Limits on short-range order in an alloy on the half-garnet lattice

The infinite half-garnet lattice has sites (3,0,−2), (2,1,0), (−2,3,0), (0,2,1), (1,0,2), (0,−2,3), repeated with periods (4,4,4), (4,−4,4) and (−4,4,4), with metric R² = x² + y² + z². A fraction θ of the sites hold solute atoms (n = 1), and the rest host atoms (n = 0). Each symmetry class of pairs has a mean P = ⟨nᵢnⱼ⟩ and a Warren–Cowley parameter α = (P − θ²)/(θ − θ²).

class | R² | example | pairs per site
1 | 6 | (2,1,0) to (0,2,1) | 2
2 | 20 | (2,1,0) to (−2,3,0) | 2
3 | 22 | (−2,3,0) to (1,0,2) | 2

Bound α₃ from both sides, over all arrangements with (θ, α₁, α₂) = (1/2, 0.35, −0.3), (1/4, 0.25, 0.4) or (1/4, −0.05, −0.25).

An inequality that holds in every state of a small cluster can be averaged over all the cluster's symmetry images. That makes it a linear constraint on the moments (θ, P₁, P₂, P₃) in any configuration, periodic or not. Below, a, b, c, … are the values on a cluster's sites, in order, and brackets give the classes of their pairs. Coexisting domains of periodic structures attain any weighted mean of their moments.

For (1/2, 0.35, −0.3), P = (1 + α)/4.
On the equilateral triangle a (2,1,0), b (0,2,1), c (1,0,2) [all pairs in class 1], the integer N = a+b+c has ⟨N⟩ = 3θ and ⟨N²⟩ = 3θ + 6P₁, so (N−1)(N−2) ≥ 0 gives L₁ = 1 − 3θ + 3P₁ ≥ 0.
P₁ = (3θ + L₁ − 1)/3 ≥ 1/6, so α₁ ≥ −1/3. Let I be solute atoms only where x ≡ 1 mod 2 (6-site cell, space group I4₁22), with moments (1/3, 0, 1/3, 0). Let II be host atoms only at (2,−1,−4), (−3,4,−2), (4,2,−1), (−2,−5,0), (−6,1,0), (0,2,1), (7,4,2), (0,−2,3), (−2,5,4), (4,6,5), (3,0,6), (1,0,10), with periods (8,0,−8), (0,8,−8), (8,8,8) (36-site cell, space group P3₁21), with moments (2/3, 1/3, 5/12, 7/12). The mixture (1/2) I + (1/2) II attains it.
On (2,1,0), (0,2,1) [in class 1], L₂ = ⟨b(1−a)⟩ = θ − P₁ ≥ 0.
P₁ = θ − L₂ ≤ 1/2, so α₁ ≤ 1. Let III be the pure host, with moments (0, 0, 0, 0). Let IV be the pure solute, with moments (1, 1, 1, 1). The mixture (1/2) III + (1/2) IV attains it.

Now fix α₁ = 0.35, so that P₁ = 27/80.
On the triangle a (2,1,0), b (−2,3,0), c (0,2,1) [ac, bc in class 1; ab in 2], (a+b−c)(a+b−c−1) ≥ 0 gives L₃ = θ − 2P₁ + P₂ ≥ 0.
P₂ = 2P₁ + L₃ − θ ≥ 7/40, so α₂ ≥ −3/10. Let V be solute atoms only where 3x + 4z ≡ 0, 1, 5, 10, 12, 14, 19, 23 mod 24 (36-site cell, space group P4₁2₁2), with moments (1/3, 1/6, 0, 0). Let VI be solute atoms only where x − y − z ≡ 1 mod 4 (6-site cell, space group R32), with moments (1/2, 1/4, 0, 1/4). The mixture (21/40) V + (3/10) VI + (7/40) IV attains it.
On (2,1,0), (−2,3,0) [in class 2], L₄ = ⟨a(1−b)⟩ = θ − P₂ ≥ 0.
P₂ = θ − L₄ ≤ 1/2, so α₂ ≤ 1. The mixture (7/40) III + (39/80) I + (27/80) IV attains it.

Now fix α₂ = −0.3, so that P₁ = 27/80 and P₂ = 7/40.
On (3,0,−2), (2,1,0), (0,2,1) [ab, bc in 1; ac in 3], (a−b+c)(a−b+c−1) ≥ 0 gives L₅ = θ − 2P₁ + P₃ ≥ 0.
P₃ = 2P₁ + L₅ − θ ≥ 7/40, so α₃ ≥ −3/10. Let VII be host atoms only where 3x + 4z ≡ 0, 1, 5, 10, 12, 14, 19, 23 mod 24 (36-site cell, space group P4₁2₁2), with moments (2/3, 1/2, 1/3, 1/3). The mixture (21/40) V + (9/20) VII + (1/40) IV attains it.
On (2,1,0), (−2,3,0), (1,0,2) [ac in 1; ab in 2; bc in 3], (a+b−c)(a+b−c−1) ≥ 0 gives L₆ = θ − P₁ + P₂ − P₃ ≥ 0.
P₃ = θ − P₁ + P₂ − L₆ ≤ 27/80, so α₃ ≤ 7/20. The mixture (7/40) III + (13/20) VI + (7/40) IV attains it. These bounds on α₃ span 33% of a lone pair's range, −1 to 1.

For (1/4, 0.25, 0.4), P = (1 + 3α)/16, so P₁ = 7/64 and P₂ = 11/80.
Trivially P₃ ≥ 0, so α₃ ≥ −1/3. Let VIII be solute atoms only where z ≡ 0, 1, 5 mod 6 (18-site cell, space group I4₁22), with moments (4/9, 2/9, 2/9, 0). The mixture (131/320) III + (3/32) I + (3/160) V + (153/320) VIII attains it.
On the sites of L₆, (a−b+c)(a−b+c−1) ≥ 0 gives L₇ = θ + P₁ − P₂ − P₃ ≥ 0.
P₃ = θ + P₁ − P₂ − L₇ ≤ 71/320, so α₃ ≤ 17/20. Let IX be solute atoms only at (0,−2,−5), (3,0,−2), (−3,4,−2), (−6,1,0), (6,3,0), (0,2,1), (2,−1,4), (−2,5,4), with periods (0,8,0), (8,0,8), (8,0,−8) (24-site cell, space group P4₃22), with moments (1/3, 0, 1/12, 1/4). Let X be host atoms only at (2,1,−8), (8,2,−7), (0,−2,−5), (4,6,−3), (3,0,−2), (−3,4,−2), (12,2,−1), (−2,−5,0), (−6,1,0), (6,3,0), (2,9,0), (6,11,0), (0,2,1), (1,−8,2), (7,−4,2), (9,0,2), (−9,4,2), (9,8,2), (0,6,3), (2,−1,4), (0,2,9), with periods (4,4,12), (−4,12,4), (16,8,−8) (72-site cell, space group C2), with moments (17/24, 5/12, 11/24, 23/36). The mixture (171/320) III + (9/40) IX + (9/40) X + (1/64) IV only reaches 49/60. These bounds on α₃ span 89% of a lone pair's range, −1/3 to 1.

For (1/4, −0.05, −0.25), P = (1 + 3α)/16, so P₁ = 17/320 and P₂ = 1/64.
Trivially P₃ ≥ 0, so α₃ ≥ −1/3. Let XI be solute atoms only where x ≡ 3 mod 4 (6-site cell, space group F222), with moments (1/6, 0, 0, 0). Let XII be solute atoms only where 3x + z ≡ 2, 3, 5 mod 16 (12-site cell, space group C2), with moments (1/4, 1/24, 0, 0). The mixture (37/160) XI + (43/80) XII + (3/64) I + (59/320) V attains it.
On a (1,0,−6), b (0,−2,−5), c (−2,−3,−4), d (−4,−2,−3), e (4,−2,−3), f (−3,−4,−2), g (−5,0,−2), k (3,0,−2), l (−3,4,−2), m (−2,−5,0), o (−6,1,0), p (2,1,0), r (−2,3,0), s (0,−6,1), t (0,2,1), u (1,0,2), v (0,−2,3), w (−2,−3,4), add these lines, whose means follow the arrows:
  4(a + e + l + o + s + w) + b + c + d + f + g + k + m + p + r + t + u + v → 36θ
  bc + dg + fm + kp + rt + uv − 2(ab + ek + go + lr + ms + vw) → −6P₁
  3(ak + be + gl + mw + or + sv) + bd + cm + fg + ku + pr + tv → 24P₂
  −(bf + cg + dm + kt + pv + ru) − 2(bk + gr + mv) − 4(ac + ae + do + ep + fs + lo + lt + sw + uw) → −48P₃
  ad + cs + eu + fo + lp + tw − (bp + ck + dr + fv + gt + mu) → 0, in a further class 4, with R² = 38
  2(cp + dt + fu) − 2(al + es + ow) → 0, in a further class 5′, with R² = 48
Over 2¹⁸ states the least sum is 0, so L₈ = 6θ − P₁ + 4P₂ − 8P₃ ≥ 0.
P₃ = (6θ − P₁ + 4P₂ − L₈)/8 ≤ 483/2560, so α₃ ≤ 323/480. Let XIII be solute atoms only at (0,6,−5), (3,0,−2), (−6,1,0), (0,2,1), (1,8,2), (2,−1,4), with periods (4,4,4), (−4,12,−4), (−4,−4,12) (24-site cell, space group R32), with moments (1/4, 0, 0, 3/16). Let XIV be solute atoms only where x − z ≡ 5, 6, 14, 15 mod 16 (12-site cell, space group C222), with moments (1/2, 1/4, 1/12, 1/3). The mixture (17/80) III + (23/40) XIII + (1/40) VI + (3/16) XIV only reaches 73/120. These bounds on α₃ span 75% of a lone pair's range, −1/3 to 1.

The searches whose results were kept took 2 s.